Certifying the spin gap of a 12-site piece of the triangular lattice in the Hubbard model

The sites, with one orbital each, lie on a triangular grid:

   1
 2   3       4   5
   6   7   8   9
10  11
  12

The 19 nearest-neighbour bonds are 1–2–3, 4–5, 6–7–8–9, 10–11–12, 1–3, 2–6, 3–6, 3–7, 4–8, 4–9, 5–9, 6–10, 6–11, 7–11 and 10–12. The Hamiltonian is H = −t Σ hᵢⱼ + U Σ nᵢ↑nᵢ↓, where hᵢⱼ = Σσ (c†ᵢσ cⱼσ + h.c.) hops along a bond. Here t = 1 and U = 4, so energies are in units of t.

For 10 electrons in this finite lattice model, E(S) is the lowest energy with total spin S. Which spin lies lowest, and by how much?

Bounds are rounded outwards (lower ones down, upper ones up). Gaps and ratios come from the rounded numbers.

The one-electron levels are −3.579, −2.593, −2, −0.821, 0, 0.433, 1 (three times), 1.410, 2 and 2.150, so 10 free electrons close a shell below a gap of 0.433. Site by site, the frontier orbitals are (0.45, 0, 0, 0, −0.45, −0.45, 0, 0.45, 0, 0, 0, 0.45) at 0 and (0.22, −0.34, 0.25, −0.10, 0.46, −0.32, 0.33, −0.31, −0.10, −0.34, 0.25, 0.22) at 0.433. The table has the first four of the six possible spins.

S | multiplets | free electrons | E(S) ≤ (Lanczos vector)
0 | 169,884 | −17.99 | −11.832
1 | 283,140 | −17.55 | −11.706
2 | 141,570 | −15.73 | −10.966
3 | 30,030 | −12.73 | −9.380

The trial states suggest Δ = E(1) − E(0) ≈ 0.126, but a positive lower bound on Δ needs a lower bound on E(1) above −11.832. We minimize ⟨H⟩ over moments for which ⟨A†B⟩ is a positive semidefinite matrix, and verify the dual solution in interval arithmetic. The sector enters as ⟨A†Z⟩ = 0 for Z = Σnᵢ − 10 and the total Sᶻ − S and S⁺, which annihilate a multiplet's top state. Moments are averaged over the four permutations of the sites that preserve H. Rung 0 draws A and B from 1, cᵢσ, nᵢ, nᵢ↑nᵢ↓, cᵢ↑cᵢ↓ and the spins Sᵢ, and each later rung adds a family, all together with adjoints, spin-rotated images and i ↔ j.

rung | added | moments | seconds | E(0) ≥ | E(1) ≥ | Δ ≥ | Δ ≤
0 | – | 257 and 467 | 0.4 | −17.970 | −17.536 | −5.704 | 6.264
1 | nᵢ↓cᵢ↑ on the 12 sites | 358 and 669 | 0.8 | −13.339 | −13.027 | −1.195 | 1.633
2 | Sᶻᵢcⱼ↑ + S⁻ᵢcⱼ↓ on the 19 bonds | 939 and 1899 | 6.0 | −12.502 | −12.274 | −0.442 | 0.796
3 | Sᶻᵢcₖ↑ + S⁻ᵢcₖ↓ on the 16 pairs i, k two bonds apart | 1804 and 3841 | 23 | −12.271 | −12.113 | −0.281 | 0.565

No rung proves Δ > 0: the last leaves 0.407 between the bounds on E(1), which is 3.2 times the expected gap. The differences of each rung's two lower bounds, 0.312, 0.228 and 0.158 from rung 1 on, are only estimates. At rung 2, a rotation-invariant mixture with only ⟨S²⟩ ≥ 2 has 939 moments and gives E(1) ≥ −12.519, a loss of 0.245. Keeping Sᶻ = 1 but dropping the condition on S⁺ gives −12.285, a loss of 0.011.

Some uncertified moments at rung 3, beside the symmetry-averaged trial states', are:

moment | S = 0, optimum | S = 0, trial | S = 1, optimum | S = 1, trial
⟨Sᶻ₁⟩ | 0.000 | 0.000 | 0.134 | 0.133
⟨Sᶻ₂⟩ | 0.000 | 0.000 | 0.055 | 0.039
⟨Sᶻ₃⟩ | 0.000 | 0.000 | 0.022 | 0.003
⟨Sᶻ₄⟩ | 0.000 | 0.000 | 0.013 | −0.021
⟨Sᶻ₅⟩ | 0.000 | 0.000 | 0.246 | 0.327
⟨Sᶻ₆⟩ | 0.000 | 0.000 | 0.126 | 0.185
⟨Sᶻ₇⟩ | 0.000 | 0.000 | 0.041 | 0.006
⟨Sᶻ₈⟩ | 0.000 | 0.000 | 0.140 | 0.173
⟨h₁₂⟩ | 0.983 | 1.026 | 0.946 | 1.003
⟨h₁₃⟩ | 0.812 | 0.732 | 0.859 | 0.882
⟨h₂₃⟩ | 0.948 | 1.033 | 0.875 | 0.842
⟨h₂₆⟩ | 0.636 | 0.546 | 0.676 | 0.657
⟨h₃₆⟩ | 0.721 | 0.773 | 0.677 | 0.643
⟨h₃₇⟩ | 0.732 | 0.721 | 0.766 | 0.818
⟨h₄₅⟩ | 0.839 | 0.818 | 0.794 | 0.734
⟨h₄₈⟩ | 0.769 | 0.749 | 0.788 | 0.797
electrons per orbital at −0.821 | 1.743 | 1.758 | 1.692 | 1.748
electrons per orbital at 0.000 | 1.356 | 1.529 | 1.086 | 0.992
electrons per orbital at 0.433 | 0.526 | 0.333 | 0.834 | 0.957
electrons per orbital at 1.000 | 0.153 | 0.149 | 0.163 | 0.128

For other values of U the first rungs give these lower bounds on Δ.

U | E(0) ≤ | E(1) ≤ | difference | rung 1 | rung 2
−8 | −45.661 | −41.130 | 4.531 | 2.173 | 2.563
−2 | −23.061 | −22.133 | 0.928 | 0.389 | 0.528
1 | −15.976 | −15.681 | 0.295 | 0.126 | 0.220
2 | −14.299 | −14.090 | 0.209 | −0.343 | −0.022
8 | −9.303 | −9.219 | 0.084 | −1.912 | −0.805
16 | −7.539 | −7.521 | 0.018 | −2.056 | −0.876